The Ising ferromagnet in a field on a two-dimensional net with coordination 4 and 7, from its Lee–Yang zeros

The infinite net has sites A, B and C in each cell (r₁,r₂). The bonds are A–A(0,1), A–B, A–B(1,0), A–B(1,−1), A–C, A–C(0,−1), B–B(0,1), B–C, B–C(0,−1) and their translates, where a bare letter means cell 0. Relative to all spins up, each bond of unlike spins has weight u = e^(−2βJ) = 2/3, and each down spin z = e^(−2βh) = 1/2. Bound p = lim (ln Z)/N per site.

Bounds are rounded outwards (lower ones down, upper ones up), and the table's gaps come from the printed numbers.

By Lee and Yang all zeros lie at z = e^(iθ), so p is the mean of g(x) = ½ ln(1/4 + (1/2)x) over x = 2 − 2cos θ in [0, 4], and g's derivatives alternate in sign. The cluster expansion p = Σ bₖzᵏ gives cₖ = ⟨cos kθ⟩ = −k bₖ, and then ⟨x⟩ = 2 − 2c₁, ⟨x²⟩ = 6 − 8c₁ + 2c₂, and so on.

A cell has one site of coordination 4 and two sites of coordination 7, nine bonds, six triangles and ten four-rings. Expanding the density of down spins on Weitz's tree of self-avoiding walks gives, per cell of three sites:
3b₁ = u⁴ + 2u⁷, so c₁ = −688/6561
3b₂ = −(1/2)u⁸ + 4u⁹ − 4u¹¹ + 5u¹² − 6u¹⁴, so c₂ ≈ −0.03752
3b₃ = 2u¹¹ + (13/3)u¹² − 8u¹³ + 14u¹⁴ + 8u¹⁵ − 44u¹⁶ + 14u¹⁷ + 26u¹⁸ − 44u¹⁹ + (86/3)u²¹, so c₃ ≈ −0.03235
3b₄ = u¹² + 4u¹⁴ + 2u¹⁵ + (31/4)u¹⁶ + 40u¹⁷ − 94u¹⁸ − 12u¹⁹ + 162u²⁰ − 288u²¹ − 44u²² + 450u²³ − (481/2)u²⁴ − 192u²⁵ + 370u²⁶ − 167u²⁸, so c₄ ≈ −0.02729
3b₅ = 4u¹⁵ + u¹⁶ + 18u¹⁷ + 6u¹⁸ + 34u¹⁹ − (119/5)u²⁰ − 182u²¹ + 334u²² − 506u²³ − 743u²⁴ + 2092u²⁵ − 976u²⁶ − 2212u²⁷ + 4428u²⁸ − 272u²⁹ − 4540u³⁰ + 3074u³¹ + 1514u³² − 3136u³³ + (5432/5)u³⁵, so c₅ ≈ −0.02415
The next cₖ are about −0.0228, −0.0213.

For k = 0, 1, …, the moments mₖ = ⟨xᵏ⟩ begin 1, 14498/6561, then about 6.76386, 22.7603, 80.1065, 289.452. The means of (4 − x)xᵏ begin 11746/6561, then about 2.07504, 4.29509, 10.9348, 30.9744. These means, and the rules and series below, use the unrounded cₖ.

A Gauss, Radau or Lobatto rule replaces the spectrum by a few weighted nodes with the same moments up to order K, fixing none, one or both ends of x's range as nodes. The others are the roots of a polynomial that is orthogonal under the weight which vanishes at those ends. The rule integrates a Hermite interpolant of g, whose remainder has one sign, so rules with a node at 0 give lower bounds and the others upper bounds.
K = 1: Lobatto gives 0.44757 g(0) + 0.5524 g(4) ≈ −0.3102 + 0.2240, so p ≥ −0.087.
   Gauss gives g(2.210), so p ≤ 0.152.
K = 2: Radau gives 0.2781 g(0) + 0.7219 g(3.061) ≈ −0.193 + 0.208, so p ≥ 0.015.
   Radau gives 0.6302 g(1.159) + 0.36983 g(4) ≈ −0.0589 + 0.1500, so p ≤ 0.092.
K = 3: Lobatto gives 0.19695 g(0) + 0.51939 g(2.070) + 0.28366 g(4) ≈ −0.137 + 0.065 + 0.115, so p ≥ 0.043.
   Gauss, from the roots of x² − 4.154x + 2.416, gives 0.4519 g(0.6993) + 0.5481 g(3.455) ≈ −0.1156 + 0.1869, so p ≤ 0.072.
K = 4: Radau, from the roots of x² − 5.0757x + 5.2365, gives 0.1498 g(0) + 0.4014 g(1.440) + 0.4488 g(3.635) ≈ −0.104 − 0.006 + 0.163, so p ≥ 0.053.
   Radau, from the roots of x² − 3.151608x + 1.253783, gives 0.3486 g(0.4670) + 0.4247236 g(2.684576) + 0.22668 g(4) ≈ −0.12666 + 0.09878 + 0.09191, so p ≤ 0.065.

Gaps are relative to the last row's midpoint, p ≈ 0.0591.
K | p ≥ | p ≤ | gap/p
5 | 0.0566 | 0.0612 | 7.8%
6 | 0.0580 | 0.0601 | 3.6%
7 | 0.05869 | 0.05953 | 1.4%
These rules and 7 exact moments took 1 s. Up to K = 1 the lower rules don't beat the trivial p ≥ 0. The cluster expansion begins with about 0.052431 + 0.0046900 + 0.0013481 + 0.00042646 ≈ 0.05890. Over a range of z, until the bounds grow wide, K = 7 gives:
z | p ≥ | p ≤
1/10 | 0.010685 | 0.010686
1/4 | 0.027587 | 0.027591
1/2 | 0.05869 | 0.05953
3/4 | 0.087 | 0.107

The magnetization is M = ⟨(3/4)/(1/4 + (1/2)x)⟩. That function's derivatives have the opposite signs, so the K = 7 rules swap sides and give 0.856 ≤ M ≤ 0.870. Using only |cₖ| ≤ 1 beyond order 7 would leave a gap of 0.0018 in p, 2.1 times the one in the row K = 7.